A sum of squares for the cluster model in a field on an infinite chain with second-neighbour bonds

Each site has a spin ½ with Pauli matrices X, Y, Z, and a string is a product of these. H is the sum of h over all shifts of the site numbers. Enclose the ground-state energy per site, e₀, for
  (a) h = −2Z₁Z₂X₃Z₄Z₅ − Y₁
  (b) h = −2Z₁Z₂X₃Z₄Z₅ − X₁

Bounds are rounded outwards (lower ones down, upper ones up). Unless stated otherwise, percentages come from the rounded numbers as printed.

(a) Giving each term its own lowest eigenvalue, e₀ ≥ −3. The aim is to write the energy as a constant plus squares A†A, whose means cannot be negative. H is unchanged by shifts. Average the ground state over them, and write ≃ between operators that then have equal means. In A†A, two strings with real coefficients leave a cross term only if they commute, and a relative factor i reverses that. Take
  A₁ = X₁Z₂X₃Z₄Z₅ + 4Z₁Z₂Z₃Z₄Z₅ + 4Z₂X₃X₄Z₅Z₆
    A₁² = 33 − 8Y₁Y₃ − 32Z₁Y₃Y₄Z₆
  A₂ = 4 − 8Z₁Z₂X₃Z₄Z₅ − Y₆ − 2iZ₁Z₂X₃X₄Z₅ − 2iZ₁X₂X₃Z₄Z₅ + 2iZ₂Z₃X₄Z₅X₆ + 4Z₁Y₃Y₄Z₆
    A₂†A₂ = 109 − 64Z₁Z₂X₃Z₄Z₅ − 8Y₆ + 32Z₁Y₃Y₄Z₆ − 32Y₄ − 32Y₂ − 68Z₂Z₃X₄Z₅Z₆ + 8Y₂Y₄ ≃ 109 − 132Z₁Z₂X₃Z₄Z₅ − 72Y₁ + 32Z₁Y₃Y₄Z₆ + 8Y₁Y₃
Let W = A₁² + A₂†A₂, and compare it with the energy term by term:
operator | coefficient in W | in 72h
Z₁Z₂X₃Z₄Z₅ | −132 | −144
Y₁ | −72 | −72
Y₁Y₃ | −8 + 8 = 0 | 0
Z₁Y₃Y₄Z₆ | −32 + 32 = 0 | 0
1 | 33 + 109 = 142 | 0
So 72h ≃ W − 142 − 12Z₁Z₂X₃Z₄Z₅. As ⟨W⟩ ≥ 0 and no string's mean exceeds 1 in size, e₀ ≥ (−142 − 12)/72 = −77/36 ≥ −2.1389.

For an upper bound, take the uniform mixture with Z₁Z₂X₃Z₄Z₅ = Z₂Z₃X₄Z₅Z₆ = 1, repeated every two sites. Only products of the fixed strings have nonzero means, so ⟨Y₁⟩ = ⟨Y₂⟩ = 0. The terms of h and of its shift by 1 give e₀ ≤ [−2 − 2]/2 = −2.

Hence −2.1389 ≤ e₀ ≤ −2, a gap of 6.9% of the trial energy's depth below the spectrum's mean (at 0). A ring of 12 sites gives −2.052 (uncertified). Of the unrounded lower bound's slack in that ring, in shares rounded to add up, the squares in turn hold 20%, 75%, and the leftover terms 5%.

(b) Term by term, e₀ ≥ −3. Average as before. Take
  A₁ = 6 − 6Z₁Z₂X₃Z₄Z₅ − X₃ + 2iZ₁Y₂X₃Z₄Z₅ − Z₂Z₃Z₅Z₆
    A₁†A₁ = 78 − 72Z₁Z₂X₃Z₄Z₅ − 12X₃ − 12Z₂Z₃Z₅Z₆ + 12Z₁Z₂Z₄Z₅ − 24X₂ ≃ 78 − 72Z₁Z₂X₃Z₄Z₅ − 36X₁
Let W = A₁†A₁:
operator | in W | in 36h
Z₁Z₂X₃Z₄Z₅ | −72 | −72
X₁ | −36 | −36
1 | 78 | 0
So 36h ≃ W − 78. As ⟨W⟩ ≥ 0, e₀ ≥ −13/6 ≥ −2.1667.

For an upper bound, take the uniform mixture with Z₁Z₂X₃Z₄Z₅ = Z₂Z₃X₄Z₅Z₆ = 1, repeated every two sites. Then ⟨X₁⟩ = ⟨X₂⟩ = 0. The terms of h and of its shift by 1 give e₀ ≤ [−2 − 2]/2 = −2.

Hence −2.1667 ≤ e₀ ≤ −2, a gap of 8.3% of the trial energy's depth below the spectrum's mean (at 0). A ring of 12 sites gives −2.065.